Moment hierarchy for the spin-1/2 Heisenberg model on the J₁–J₂ body-centred cubic lattice, J = (1, 1)

Spins 1/2 sit on the infinite J₁–J₂ body-centred cubic lattice. Its 3D cell has one site (A), and A(1,0,0) is A shifted by (1,0,0) cells. Each cell's seven bonds form two symmetry classes:
class 1, J₁ = 1: A–A(1,0,0), A–A(0,1,0), A–A(0,0,1), A–A(1,1,1) (first neighbours, making a connected net)
class 2, J₂ = 1: A–A(1,1,0), A–A(1,0,1), A–A(0,1,1) (second neighbours, making separate nets)
H = Σ J Sᵢ·Sⱼ counts each bond once, with ħ = 1. Bound the ground-state energy per site, e.

Bounds and proved ranges are rounded outwards (lower ends down, upper ends up), and a tiny safety margin can shift even round values. Gaps and percentages come from the printed numbers.

Let c₁, c₂ be the means of ⟨S·S⟩ over each class. Then e = 4c₁ + 3c₂. Squares give a first bound. Their four-spin terms cancel by S×S = iS, and an unbonded pair is given its extreme S·S.
Let S be A's spin, and L₁ the sum over A(1,0,0), A(−1,0,0), A(0,1,0), A(0,−1,0), A(0,0,1), A(0,0,−1), A(1,1,1), A(−1,−1,−1) and L₂ the sum over A(1,1,0), A(−1,−1,0), A(1,0,1), A(−1,0,−1), A(0,1,1), A(0,−1,−1). For U = −5.2 S − 0.4 L₁ − 0.5 L₂ + iS×(0.9 L₁ + L₂) and V = 2.6 + S·(0.9 L₁ + L₂),
  0 ≤ U†·U + V² = 27.04 + 16.67 S·L₁ + 18.8 S·L₂ + 0.7675 L₁² + 1.75 L₁·L₂ + L₂².
On average S·L₁ = 8c₁, S·L₂ = 6c₂, L₁² ≤ 14 + 24c₂, L₁·L₂ ≤ 6 + 24c₁ and L₂² ≤ 12, so 175.36 c₁ + 131.22 c₂ ≥ −60.285.
Multiplying by 0.02281 gives e ≥ −1.37511 + R, with the remainder R = 0.00004 c₁ + 0.00688 c₂ (rounded away from zero). Since c₁ ≥ −3/4 and c₂ ≥ −3/4, R ≥ −0.00519. So e ≥ −1.3803.

Any state bounds e from above. These repeat a unit along the given cell vectors, perhaps with commuting or disjoint gates on top, so that interval arithmetic can evaluate them on the infinite lattice.
optimized unit | repeated by | e ≤
four unentangled spins | (1,1,2) (1,−1,0) (0,1,−1) | −0.75 + 10⁻⁶
four spins with 28 commuting gates exp(−iθSᶻSᶻ), one a bond, in local axes | (1,1,2) (1,−1,0) (0,1,−1) | −0.9079
one 16-site cluster | (2,2,0) (2,0,2) (0,2,2) | −0.8438
one 16-site cluster joined by four 4-site gates | (2,2,0) (2,0,2) (0,2,2) | −0.8725

The matrix ⟨P†Q⟩ over any list of operators is positive semidefinite in every state. A ground state averaged over symmetries keeps its energy, so entries can be equated under translations and 48 point operations, and many vanish or coincide by spin symmetries and time reversal. Optimizing over the remaining entries, or moments, is a semidefinite program, whose dual certificate is verified in interval arithmetic. The list is centred on A, with 1 included, and reach is the sum of an operator's sites' distances from the centre, in bonds. For example, with A, A(1,0,0), A(1,1,0) as sites 0 to 2, the matrix's real part, summed over components, includes
P \ Q | S₀ | S₁ | S₂ | iS₀×S₁ | iS₀×S₂
S₀ | 3/4 | c₁ | c₂ | −c₁ | −c₂
S₁ | c₁ | 3/4 | c₁ | c₁ | 0
S₂ | c₂ | c₁ | 3/4 | 0 | c₂
iS₀×S₁ | −c₁ | c₁ | 0 | 3/8 − (1/2)c₁ | (1/2)c₁
iS₀×S₂ | −c₂ | 0 | c₂ | (1/2)c₁ | 3/8 − (1/2)c₂

rung | operators added (how many) | moments | e ≥ | relative gap to −0.9079 | uncertified c₁, c₂ | seconds
1 | Sᵢ to reach 1 (15) | 6 | −2.2501 | 148% | 0.00, −0.75 | <0.1
2 | Sᵢ to reach 2 (65) | 21 | −2.2501 | 148% | 0.00, −0.75 | <0.1
3 | Sᵢ·Sⱼ on bonds to reach 3 (160) | 123 | −1.5216 | 68% | −0.06, −0.43 | 0.4
4 | Sᵢ×Sⱼ on bonds to reach 2 (50) | 160 | −1.0493 | 16% | −0.04, −0.30 | 0.5
5 | rank-2 SᵢSⱼ on bonds to reach 3 (160) | 313 | −1.0493 | 16% | −0.04, −0.30 | 0.8
6 | products of spins two steps apart to reach 2 (315) | 842 | −0.9979 | 9.9% | −0.03, −0.30 | 3
7 | Sᵢ to reach 3 (175); Sᵢ·Sⱼ on bonds to reach 4 (304); Sᵢ×Sⱼ on bonds to reach 3 (160); rank-2 SᵢSⱼ on bonds to reach 4 (304) | 1567 | −0.9711 | 7.0% | −0.02, −0.29 | 20
Rank 2 is the symmetric traceless part of the tensor product, and pairs two steps apart get all three products. The levels of a six-arm star require 6c₂ ≥ −2, but rungs 1, 2 and 3 have −4.50, −4.50 and −2.58. Rung 4 has −1.80.

Starting from rung 6's −0.9979, each group of operators is either dropped or extended by one shell, and the extensions' gains were used to choose rung 7:
operators | e ≥ if dropped | next reach (how many) | moments | e ≥ if extended
Sᵢ | −0.9979 | 3 (175) | 870 | −0.9773
Sᵢ·Sⱼ on bonds | −0.9979 | 4 (304) | 1079 | −0.9979
Sᵢ×Sⱼ on bonds | −0.9979 | 3 (160) | 842 | −0.9825
rank-2 SᵢSⱼ on bonds | −0.9979 | 4 (304) | 1539 | −0.9979
products of spins two steps apart | −1.0493 | not run | – | –
Dropping products of spins two steps apart costs most, 0.0514 or 57% of that rung's gap. Of the extensions that were run, that of Sᵢ gains most, 0.0206 or 23% of that rung's gap. Adding Sᵢ·Sⱼ on bonds gained 0.7285 at first, but none of that is lost by dropping them now.

Rung 7 raises the −1.3803 worked out above to −0.9711, with a separate certificate that isn't printed. So −0.9711 ≤ e ≤ −0.9079, which is 0.1579 to 0.2211 below the unentangled state's −0.75. Minimizing and maximizing a mean under rung 6 and e ≤ −0.9079 bounds it too.
symmetry-averaged mean | rung 7, uncertified | best trial state | proved range
c₁ | −0.024 | −0.015 | −0.101 to 0.010
c₂ | −0.292 | −0.283 | −0.319 to −0.167
S·S on A–A(1,−1,0) (2 steps) | 0.208 | not run | ≥ 0.099
S·S on A–A(2,1,0) (2 steps) | 0.011 | not run | −0.034 to 0.070
S·S on A–A(2,−1,0) (3 steps) | −0.010 | not run | −0.212 to 0.116
S·S on A–A(2,1,−1) (3 steps) | −0.203 | not run | −0.311 to 0.056

At other values of J₂, rung 6 and a state with commuting gates, its repeating unit and angles chosen afresh for each row, give these bounds, beside the rung's uncertified means:
J₂ | e ≥ | e ≤ | relative gap | c₁ | c₂ | S·S on A–A(1,−1,0)
0.25 | −1.0176 | −0.9587 | 6.1% | −0.30 | 0.22 | 0.21
0.5 | −0.8595 | −0.7881 | 9.1% | −0.29 | 0.20 | 0.19
0.75 | −0.7875 | −0.7043 | 12% | −0.06 | −0.24 | 0.19
1.25 | −1.2250 | −1.1228 | 9.1% | −0.02 | −0.31 | 0.22
1.5 | −1.4570 | −1.3405 | 8.7% | −0.01 | −0.31 | 0.22
2 | −1.9268 | −1.7792 | 8.3% | −0.01 | −0.31 | 0.22